Moment bounds for a dimer of edge-sharing t₂g ions with seven electrons

The cluster has six orbitals and seven electrons, with model parameters in eV:
- ions A and B: orbitals xz, yz and xy at ε = 0, with xy raised by 0.3; U = 4, J = 0.8
Each atom has Σ εᵢnᵢ + U Σ nᵢ↑nᵢ↓, plus Kanamori's (U − 5J/2)nᵢnⱼ − 2J Sᵢ·Sⱼ + J(c†ᵢ↑c†ᵢ↓cⱼ↓cⱼ↑ + h.c.) for each pair of its orbitals. The hopping −t Σσ (c†ᵢσ cⱼσ + h.c.) has t = 0.4 for A(xy)–B(xy); t = −0.2 for A(xz)–B(yz) and A(yz)–B(xz).

E(S) is this finite model's lowest energy with total spin S, measured from 19 eV, the rounded minimum without hopping. Do high-degree operators on single atoms or bilinears between atoms give the better lower bound?

Bounds are rounded outwards (lower ones down, upper ones up, after a tiny safety margin that can shift even round values). Gaps and percentages come from the printed numbers.

Writing n(s) for n electrons with spin s, the interacting atoms have these lowest energies at and near their fillings:
- A and B: 2(0) at 3.2; 2(1) at 1.6; 3(1/2) at 7.446; 3(3/2) at 5.1; 4(0) at 15.370; 4(1) at 13.9; 5(1/2) at 24.3

Without hopping, a lowest state has 3(3/2) on A and 4(1) on B, at 5.1 + 13.9. With it, numerical eigenvectors give E(1/2) ≤ −0.2078, E(3/2) ≤ −0.2233 and E(5/2) ≤ −0.1999. For certified lower bounds we minimize ⟨H⟩ over symmetric moments that make ⟨X†Y⟩ positive semidefinite for X and Y in one list for the whole cluster, in a state annihilated by Σnᵢ − 7, by the total Sᶻ − S and S⁺, and by operators that lead to an impossible sector. The list always has 1, c, c† and the bilinears within each atom.

One route adds the bilinears between atoms, which gives the D, Q and G conditions. The other makes each interacting atom's density matrix positive, and adds the spin-½ parts of its cubic operators c†cc and quintic ones c†c†ccc, with adjoints, in which just one orbital, a hopping one, appears an odd number of times. For example, with A's orbitals numbered in order, the commutator of c₁↑ with that atom's energy is 4n₁↓c₁↑ + 1.6n₂↑c₁↑ + 2.4n₂↓c₁↑ − 0.8S⁻₂c₁↓ + 0.8c†₁↓c₂↓c₂↑ + 1.6n₃↑c₁↑ + 2.4n₃↓c₁↑ − 0.8S⁻₃c₁↓ + 0.8c†₁↓c₃↓c₃↑. Spin dressing adds Sᶻc↑ + S⁻c↓, with an ion's spin and another atom's hopping electron.

constraints | moments for each S | seconds | E(1/2) ≥ | E(3/2) ≥ | E(5/2) ≥ | gap/|E(3/2)|
atomic density matrices | 106, 106, 106 | 0.4 | −1.401 | −0.825 | −0.2001 | 269%
those + cubic | 216, 216, 216 | 1.2 | −0.454 | −0.405 | −0.2001 | 81%
those + cubic + quintic | 1254, 1254, 1254 | 21 | −0.425 | −0.366 | −0.2001 | 64%
DQG | 96, 96, 96 | 0.4 | −0.572 | −0.510 | −0.2001 | 128%
DQG + atomic density matrices | 134, 134, 134 | 0.9 | −0.2926 | −0.2472 | −0.2001 | 11%
both routes | 1260, 1260, 1260 | 25 | −0.2449 | −0.2283 | −0.2001 | 2.2%
both + spin dressing | 1368, 1368, 1368 | 33 | −0.2396 | −0.2283 | −0.2001 | 2.2%

For the quartet, which hopping takes down to −0.223 eV, DQG leaves 2.0 times the gap that the atomic route does. The trial states put the doublet 15.5 meV above the quartet, but the best bracket on E(1/2) is 31.8 meV wide, so the table doesn't prove that order. These are some uncertified optimal moments for S = 3/2, each rounded on its own, where a hop is Σσ (c†c + h.c.).

mean of | first row | with cubic | DQG | last row | trial state, symmetrized
electrons in A(xz) | 1.250 | 1.235 | 1.246 | 1.249 | 1.250
electrons in A(xy) | 1.000 | 1.030 | 1.007 | 1.002 | 1.000
spin squared on A | 2.860 | 2.823 | 2.791 | 2.831 | 2.835
hop A(xz)–B(yz) | −0.879 | −0.762 | −0.268 | −0.467 | −0.454
hop A(xy)–B(xy) | 1.242 | 0.532 | 0.286 | 0.340 | 0.334
spin product of A and B | −0.985 | −0.948 | −0.916 | −0.956 | −0.960

Scaling every hopping changes the comparison as follows, leaving out S = 5/2 (within 1 meV throughout).

S | factor | E(S) ≤ | with cubic | gap | DQG | gap
1/2 | 0.25 | −0.0254 | −0.0823 | 224% | −0.411 | 1518%
1/2 | 0.5 | −0.0685 | −0.188 | 174% | −0.443 | 547%
1/2 | 2 | −0.6930 | −1.175 | 70% | −1.068 | 54%
1/2 | 4 | −2.3511 | −3.128 | 33% | −2.693 | 15%
3/2 | 0.25 | −0.0388 | −0.0784 | 102% | −0.407 | 949%
3/2 | 0.5 | −0.0889 | −0.1735 | 95% | −0.428 | 381%
3/2 | 2 | −0.6298 | −1.026 | 63% | −0.846 | 34%
3/2 | 4 | −1.9148 | −2.528 | 32% | −2.021 | 5.5%